Torsional levels of cyclopropylphosphine

Let φ be the H–C–P–(lone pair) dihedral angle of cyclopropylphosphine (SMILES PC1CC1). In cm⁻¹, on 2π-periodic functions,

H = −F d²/dφ² + V, F = 4.79, V = 749 + 91 cos φ − 306 cos 2φ + 395 cos 3φ + 34 cos 4φ − 9 cos 5φ.

V was fitted to MP2/def2-TZVP energies along a relaxed scan (rms error 3 cm⁻¹), and F to the inverse reduced moment of inertia; the rounded numbers define H. Let E₀ < E₁ < … be the levels whose states are even in φ. Bound the ground level E₀ and the spacings above it, and find what they prove about the shape of cyclopropylphosphine. All claims are about this model, not about experiment.

Bounds, including derived ones, the tabulated min U and any figure marked "at least", are rounded outwards (lower ones down, upper ones up). Percentages come from the printed numbers.

Between 0° and 180°, V peaks at 0° (954.0) and 110° (1309.2). The well at 51° has V = 489.21 and V″ = 3293.0, so its harmonic quantum is √(2·4.79·3293.0) = 177.61 and its harmonic ground level 578.02. The well at 180° has V = 0.00 and V″ = 4101.0, so its harmonic quantum is √(2·4.79·4101.0) = 198.21 and its harmonic ground level 99.11.

For any S(φ), Barta's inequality with exp S gives E₀ ≥ min U, where U = V − 4.79(S″ + S′²). A cosine series S makes U a polynomial in cos φ, whose minimum is checked by Sturm's theorem.

S = −11.1 cos φ gives U ≈ 453.9 + 37.8 cos φ − 10.9 cos 2φ + 395.0 cos 3φ + 34.0 cos 4φ − 9.0 cos 5φ, with the minima 61.2 at 59° and 53.2 at 180°.

S = −13.46 cos φ + 1.71 cos 2φ gives a U with the minima 98.323 at 68° and 96.952 at 171°.

S = −12.946925 cos φ + 2.5045938 cos 2φ + 0.2925158 cos 3φ gives a U with the minima 97.393407 at 159° and 97.393402 at 173°.

cosines in S | best min U found | distance to the upper bound 97.393469, relative to the zero-point energy 97.4 | time
1 | 53.1 | 45% | 70 ms
2 | 96.95 | 0.46% | 100 ms
3 | 97.393402 | 6.9×10⁻⁵% | 200 ms

Excited levels need another argument. Keep cos mφ for m ≤ M. Within the omitted waves H ≥ 4.79m², and only the first 5 of them couple back, so a finite matrix bounds every level from below. That floor passes E₂ only from m ≈ √(574.5/4.79) = 11.0. The upper ends are Ritz values, and the results after this table use M = 28. Rows that would repeat the one above are left out.

M | E₀ | E₂ | time
4 | [−73, 175] | [184, 876] | 6 ms
8 | [82, 103] | [390, 577] | 10 ms
12 | [97.27, 97.52] | [574.39, 574.57] | 10 ms
16 | [97.3930, 97.3942] | [574.52041, 574.52115] | 10 ms
20 | [97.393468, 97.393471] | [574.520773, 574.520775] | 20 ms
24 | [97.393468, 97.393469] | [574.520774, 574.520775] | 20 ms

In this table Barta's bound with 3 cosines is passed at M = 20. The lowest harmonic level, 99.11, is too high by at least 1.7.

With E₁ in [472.1263, 472.1264], the spacing E₁ − E₀ is 374.73 to 374.74. The same truncation works in the other sector, where the bounds are subtracted before rounding. Among sin mφ, the lowest level is 191.16 to 191.17 above E₀. E₀ is about 856.6 below the lowest peak, at 0°.

Which levels belong to the well at 51°? A Ritz vector's residual, over the certified distance to the neighbouring levels, bounds the error in any probability (Davis–Kahan), here by 8×10⁻⁶. The weights from 0° to 110°, with its symmetric images, are:

level | energy | weight
E₀ | [97.393468, 97.393469] | ≤ 0.001
E₁ | [472.1263, 472.1264] | ≤ 0.001
E₂ | [574.520774, 574.520775] | ≥ 0.999

So E₂ is the first of these levels to lie mostly in that range, and it is below the well's rim, 1309.2. That conformer of cyclopropylphosphine is 477.12 to 477.13 cm⁻¹ above the ground level. Against the well at 180°, the minima alone would say 489.21, and the harmonic levels 478.91.

Gaps and ratios use the printed bounds unless stated. Intermediate decimals and uncertified values are each rounded from full precision.